The order of the low levels of two electrons on four charges 3/2 (centred triangle, R = 1.5 bohr)

Two electrons move in the continuum around fixed point charges: X(2), X(3) and X(4) form an equilateral triangle, at a distance R from X(1) at its centre, where R = 1.5. In atomic units Ĥ = h₁ + h₂ + 1/r₁₂, with h = −∇²/2 − (3/2)/r_X(1) − (3/2)/r_X(2) − (3/2)/r_X(3) − (3/2)/r_X(4). Energies omit the Coulomb energy among the centres, 3·(9/4)/1.5 + 3·(9/4)/2.598 ≈ 7.098. The point group is D3h, with X(1) at (0, 0, 0), X(2) at (1.50, 0, 0), X(3) at (−0.75, 1.30, 0) and X(4) at (−0.75, −1.30, 0). Levels are numbered 1¹A₁′, 2¹A₁′, … in each sector. How much of their order can be proved?

Bounds are rounded outwards (lower ones down, upper ones up). Gaps come from the printed numbers.

The states of h below −0.87 are counted by the eigenvalues above 1 of its Birman–Schwinger kernel. Expanding that in 1540 Sturmians, with a bound on the rest, shows that eigenvalue number 29 is at most 0.974, so there are only 28: 6×a₁′ + 6×e′ + 3×a₂″ + 3×e″ + a₂′. Gaussian orbitals |i⟩ approximate those, and a₁′ + 2×e′ + e″ more allow for correlation. Bounds on their residuals prove h ≥ Σ eᵢ|i⟩⟨i| − 0.87(1 − P), where P projects on all 35. These are the main ones used below, with their radius about the centre of charge, their mean inverse distance from each kind of centre (which shows where they sit) and their e:

orbital | √⟨r²⟩ | ⟨1/r_X(1)⟩ | ⟨1/r_X(2)⟩ | e
1a₁′ | 1.06 | 1.52 | 0.71 | −4.153
1e′ | 1.64 | 0.72 | 0.84 | −3.159
2a₁′ | 1.81 | 1.05 | 0.74 | −2.524
1a₂″ | 1.75 | 0.72 | 0.52 | −2.326
2e′ | 2.1 | 0.58 | 0.56 | −1.940
3a₁′ | 2.5 | 0.50 | 0.47 | −1.698
1e″ | 2.4 | 0.49 | 0.45 | −1.636
3e′ | 3.1 | 0.44 | 0.41 | −1.486

Without repulsion a configuration has its bare energy, the sum of its e. A state with an electron outside P is only known to lie above −4.153 − 0.87 = −5.023, a ceiling on every bound from these orbitals. Bazley's projection restores part of the repulsion: by Cauchy–Schwarz, 1/r₁₂ is at least the operator that is (Q r₁₂ Q)⁻¹ on a set Q of configurations and 0 elsewhere, so that replacement lowers every level. Here Q holds all 1225 products, and the true Ĥ in the same space gives upper bounds (29 s). Each gap is relative to the level's distance below the one-electron ion at −4.152.

level | leading configuration (uncertified) | its bare energy | lower | upper | gap
1¹A₁′ | (1a₁′)² 95% | −4.153 − 4.153 = −8.306 | −7.479 | −7.429 | 1.5%
1³E′ | 1a₁′ 1e′ 99% | −4.153 − 3.159 = −7.312 | −6.781 | −6.768 | 0.50%
1¹E′ | 1a₁′ 1e′ 94% | −4.153 − 3.159 = −7.312 | −6.619 | −6.582 | 1.5%
1³A₁′ | 1a₁′ 2a₁′ 98% | −4.153 − 2.524 = −6.677 | −6.145 | −6.117 | 1.4%
2¹A₁′ | 1a₁′ 2a₁′ 77% | −4.153 − 2.524 = −6.677 | −6.011 | −5.920 | 5.1%
1³A₂″ | 1a₁′ 1a₂″ 98% | −4.153 − 2.326 = −6.479 | −5.952 | −5.927 | 1.4%
1³A₂′ | (1e′)² 99% | −3.159 − 3.159 = −6.318 | −5.883 | −5.875 | 0.46%
1¹A₂″ | 1a₁′ 1a₂″ 94% | −4.153 − 2.326 = −6.479 | −5.869 | −5.815 | 3.2%
2¹E′ | (1e′)² 77% | −3.159 − 3.159 = −6.318 | −5.778 | −5.750 | 1.8%
2³E′ | 1a₁′ 2e′ 97% | −4.153 − 1.940 = −6.093 | −5.609 | −5.592 | 1.2%
3¹A₁′ | (1e′)² 59% | −3.159 − 3.159 = −6.318 | −5.581 | −5.522 | 4.3%
3¹E′ | 1a₁′ 2e′ 80% | −4.153 − 1.940 = −6.093 | −5.562 | −5.529 | 2.4%
2³A₁′ | 1a₁′ 3a₁′ 96% | −4.153 − 1.698 = −5.851 | −5.435 | −5.415 | 1.6%
4¹A₁′ | 1a₁′ 3a₁′ 72% | −4.153 − 1.698 = −5.851 | −5.412 | −5.362 | 4.1%
1¹E″ | 1a₁′ 1e″ 92% | −4.153 − 1.636 = −5.789 | −5.363 | −5.347 | 1.3%
1³E″ | 1a₁′ 1e″ 96% | −4.153 − 1.636 = −5.789 | −5.363 | −5.347 | 1.3%
3³E′ | 1a₁′ 3e′ 93% | −4.153 − 1.486 = −5.639 | −5.283 | −5.271 | 1.1%
4¹E′ | 1a₁′ 3e′ 88% | −4.153 − 1.486 = −5.639 | −5.263 | −5.233 | 2.8%
4³E′ | 1e′ 2a₁′ 96% | −3.159 − 2.524 = −5.683 | −5.231 | −5.210 | 2.0%

The same calculation puts every other level at −5.158 or above, so exactly 5·1 + 5·2 + 4·3 + 5·6 = 57 states lie lower, counting each level's spin and spatial degeneracy. The proved order is 1¹A₁′ < 1³E′ < 1¹E′ < 1³A₁′ < {2¹A₁′, 1³A₂″} < 1³A₂′ < 1¹A₂″ < 2¹E′ < 2³E′ < {3¹A₁′, 3¹E′} < 2³A₁′ < {4¹A₁′, 1¹E″, 1³E″} < 3³E′ < 4¹E′ < 4³E′, with overlapping enclosures in braces. Repulsion puts 2³E′ below 3¹A₁′, although 1a₁′ 2e′ starts 0.225 above (1e′)².

Separate Temple–Lehmann bounds with correlated Gaussians narrow 1¹A₁′ to [−7.4364159, −7.4363904], 1³E′ to [−6.769995, −6.769850] and 1¹E′ to [−6.588159, −6.587942].

Where one configuration makes up at least half of both a triplet and a singlet of the same symmetry, the best of these enclosures test Hund's rule. The means are those of the pure configuration in each spin:

configuration | levels | ⟨r₁₂⟩ | ⟨1/r₁₂⟩ | singlet − triplet | lower level
1a₁′ 1e′ | 1³E′, 1¹E′ | 2.04, 1.59 | 0.560, 0.813 | [0.181691, 0.182053] | triplet
1a₁′ 2a₁′ | 1³A₁′, 2¹A₁′ | 1.99, 1.84 | 0.574, 0.857 | [0.106, 0.225] | triplet
1a₁′ 1a₂″ | 1³A₂″, 1¹A₂″ | 2.02, 1.77 | 0.574, 0.728 | [0.058, 0.137] | triplet
1a₁′ 2e′ | 2³E′, 3¹E′ | 2.21, 2.15 | 0.525, 0.595 | [0.030, 0.080] | triplet
1a₁′ 3a₁′ | 2³A₁′, 4¹A₁′ | 2.53, 2.51 | 0.456, 0.489 | [0.003, 0.073] | triplet
1a₁′ 1e″ | 1³E″, 1¹E″ | 2.48, 2.46 | 0.466, 0.494 | [−0.016, 0.016] | undecided
1a₁′ 3e′ | 3³E′, 4¹E′ | 3.08, 3.06 | 0.390, 0.443 | [0.008, 0.050] | triplet